Temple's inequality for hard-core bosons on a graph of six sites and seven bonds

The bonds ⟨ij⟩ are 1–2, 1–3, 1–4, 2–5, 3–5, 4–5, 5–6. N bosons, at most one to a site, have H = Σ [V nᵢnⱼ − t(bᵢ†bⱼ + bⱼ†bᵢ)]. Enclose the lowest eigenvalue E₀ for
  (a) N = 4; t = 1; V = 3
  (b) N = 4; t = 2; V = 3 on 1–2, 1–3, 1–4 and 1 elsewhere
  (c) N = 4; t = 3 on 1–2, 1–3, 1–4 and 1 elsewhere; V = 2 on 5–6, −4 on 1–2, 1–3, 1–4 and −1 elsewhere

Bounds on energies and overlaps are rounded outwards (lower ones down, upper ones up). Percentages come from the rounded numbers as printed.

(a) No off-diagonal element is positive, so by Perron–Frobenius some ground state is nonnegative and has every symmetry. Up to the site permutations (2 3 4) and (2 3), the amplitudes (with their weights) are ψ₁ on 111100 (1), ψ₂ on 111010 (3), ψ₃ on 111001 (3), ψ₄ on 110011 (3), ψ₅ on 011110 (1), ψ₆ on 011101 (1), ψ₇ on 011011 (3). The weight w counts the configurations that share an amplitude. H is symmetric for the squared norm Σ wψ², and ⟨H⟩ = Σ wψ(Hψ)/Σ wψ². On the amplitudes, H acts as
  (Hψ)₁ = 9ψ₁ − 3ψ₂
  (Hψ)₂ = −ψ₁ + 12ψ₂ − ψ₃ − ψ₅
  (Hψ)₃ = −ψ₂ + 6ψ₃ − 2ψ₄ − ψ₆
  (Hψ)₄ = −2ψ₃ + 9ψ₄ − 2ψ₇
  (Hψ)₅ = −3ψ₂ + 9ψ₅ − ψ₆
  (Hψ)₆ = −3ψ₃ − ψ₅ − 3ψ₇
  (Hψ)₇ = −2ψ₄ − ψ₆ + 9ψ₇

Delete row and column 6. What is left maps (1, 1, 3, 2, 1, 1) to (6, 7, 13, 10, 6, 5), so none of its levels is below the smallest entry-by-entry ratio of the second vector to the first (Barta). By interlacing, the second level of these equations is at least β = 13/3. Then ⟨(H − E₀)(H − β)⟩ ≥ 0 gives E₀ ≥ ⟨H⟩ − σ²/(β − ⟨H⟩), for a state of variance σ² with ⟨H⟩ < β (Temple), while E₀ ≤ ⟨H⟩.

ψ = (0, 0, 1, 0, 0, 4, 0) has Hψ = (0, −1, 2, −2, −4, −3, −4), and
  ⟨ψ|ψ⟩ = 3 + 16 = 19
  ⟨ψ|Hψ⟩ = 6 − 12 = −6
  ⟨Hψ|Hψ⟩ = 3 + 12 + 12 + 16 + 9 + 48 = 100
So ⟨H⟩ = −6/19 ≤ −0.3157 and σ² = 100/19 − (6/19)² ≈ 5.1634. In terms of the three sums, Temple's bound is (β⟨ψ|Hψ⟩ − ⟨Hψ|Hψ⟩)/(β⟨ψ|ψ⟩ − ⟨ψ|Hψ⟩), so E₀ ≥ [(13/3)·(−6) − 100]/[(13/3)·19 + 6] = −378/265 ≥ −1.4265.

ψ = (0, 0, 3, 1, 2, 16, 2) has Hψ = (0, −5, 0, −1, 2, −17, 0), and
  ⟨ψ|ψ⟩ = 27 + 3 + 4 + 256 + 12 = 302
  ⟨ψ|Hψ⟩ = −3 + 4 − 272 = −271
  ⟨Hψ|Hψ⟩ = 75 + 3 + 4 + 289 = 371
So ⟨H⟩ = −271/302 ≤ −0.8973 and σ² = 371/302 − (271/302)² ≈ 0.4232. Then E₀ ≥ [(13/3)·(−271) − 371]/[(13/3)·302 + 271] = −4636/4739 ≥ −0.9783. This state's squared overlap with the ground state is at least (β − ⟨H⟩)/(β − E₀) (Eckart), and so by the lower bound at least 0.984.

Hence −0.9783 ≤ E₀ ≤ −0.8973, a gap of 9.0% of the trial energy's depth below the best unsymmetrized configuration (at 0). Numerically (uncertified) E₀ ≈ −0.9326, so the lower bound has 56% of the slack.

(b) Now
  (Hψ)₁ = 9ψ₁ − 6ψ₂
  (Hψ)₂ = −2ψ₁ + 8ψ₂ − 2ψ₃ − 2ψ₅
  (Hψ)₃ = −2ψ₂ + 6ψ₃ − 4ψ₄ − 2ψ₆
  (Hψ)₄ = −4ψ₃ + 5ψ₄ − 4ψ₇
  (Hψ)₅ = −6ψ₂ + 3ψ₅ − 2ψ₆
  (Hψ)₆ = −6ψ₃ − 2ψ₅ − 6ψ₇
  (Hψ)₇ = −4ψ₄ − 2ψ₆ + 3ψ₇

Delete row and column 6. What is left maps (1, 1, 2, 3, 2, 3) to (3, −2, −2, −5, 0, −3), so β = −2.

ψ = (0, 0, 1, 1, 1, 3, 1) has Hψ = (0, −4, −4, −3, −3, −14, −7), and
  ⟨ψ|ψ⟩ = 3 + 3 + 1 + 9 + 3 = 19
  ⟨ψ|Hψ⟩ = −12 − 9 − 3 − 42 − 21 = −87
  ⟨Hψ|Hψ⟩ = 48 + 48 + 27 + 9 + 196 + 147 = 475
So ⟨H⟩ = −87/19 ≤ −4.5789 and σ² = 475/19 − (87/19)² ≈ 4.0332. Then E₀ ≥ [−2·(−87) − 475]/[−2·19 + 87] = −43/7 ≥ −6.1429.

ψ = (0, 1, 3, 3, 3, 10, 4) has Hψ = (−6, −4, −16, −13, −17, −48, −20), and
  ⟨ψ|ψ⟩ = 3 + 27 + 27 + 9 + 100 + 48 = 214
  ⟨ψ|Hψ⟩ = −12 − 144 − 117 − 51 − 480 − 240 = −1044
  ⟨Hψ|Hψ⟩ = 36 + 48 + 768 + 507 + 289 + 2304 + 1200 = 5152
So ⟨H⟩ = −1044/214 = −522/107 ≤ −4.8785 and σ² = 5152/214 − (1044/214)² ≈ 0.2750. Then E₀ ≥ [−2·(−1044) − 5152]/[−2·214 + 1044] = −383/77 ≥ −4.9741. This state's squared overlap with the ground state is at least 0.967.

Hence −4.9741 ≤ E₀ ≤ −4.8785, a gap of 2.0% of the trial energy's depth below the best unsymmetrized configuration (at 0). Numerically E₀ ≈ −4.8991, so the lower bound has 78% of the slack.

(c) Now
  (Hψ)₁ = −12ψ₁ − 3ψ₂
  (Hψ)₂ = −ψ₁ − 10ψ₂ − ψ₃ − 3ψ₅
  (Hψ)₃ = −ψ₂ − 8ψ₃ − 2ψ₄ − 3ψ₆
  (Hψ)₄ = −2ψ₃ − 3ψ₄ − 6ψ₇
  (Hψ)₅ = −9ψ₂ − 3ψ₅ − ψ₆
  (Hψ)₆ = −9ψ₃ − ψ₅ − 3ψ₇
  (Hψ)₇ = −6ψ₄ − ψ₆

Delete row and column 2. What is left maps (1, 5, 3, 1, 5, 2) to (−12, −61, −31, −8, −52, −23), so β = −61/5.

ψ = (4, 3, 1, 0, 2, 1, 0) has Hψ = (−57, −41, −14, −2, −34, −11, −1), and
  ⟨ψ|ψ⟩ = 16 + 27 + 3 + 4 + 1 = 51
  ⟨ψ|Hψ⟩ = −228 − 369 − 42 − 68 − 11 = −718
  ⟨Hψ|Hψ⟩ = 3249 + 5043 + 588 + 12 + 1156 + 121 + 3 = 10172
So ⟨H⟩ = −718/51 ≤ −14.0784 and σ² = 10172/51 − (718/51)² ≈ 1.2488. Then E₀ ≥ [−(61/5)·(−718) − 10172]/[−(61/5)·51 + 718] = −7062/479 ≥ −14.7433.

ψ = (16, 12, 4, 1, 10, 3, 1) has Hψ = (−228, −170, −55, −17, −141, −49, −9), and
  ⟨ψ|ψ⟩ = 256 + 432 + 48 + 3 + 100 + 9 + 3 = 851
  ⟨ψ|Hψ⟩ = −3648 − 6120 − 660 − 51 − 1410 − 147 − 27 = −12063
  ⟨Hψ|Hψ⟩ = 51984 + 86700 + 9075 + 867 + 19881 + 2401 + 243 = 171151
So ⟨H⟩ = −12063/851 ≤ −14.1750 and σ² = 171151/851 − (12063/851)² ≈ 0.1844. Then E₀ ≥ [−(61/5)·(−12063) − 171151]/[−(61/5)·851 + 12063] ≥ −14.2685. This state's squared overlap with the ground state is at least 0.954.

Hence −14.2685 ≤ E₀ ≤ −14.1750, a gap of 4.3% of the trial energy's depth below the best unsymmetrized configuration (at −12). Numerically E₀ ≈ −14.1852, so the lower bound has 89% of the slack.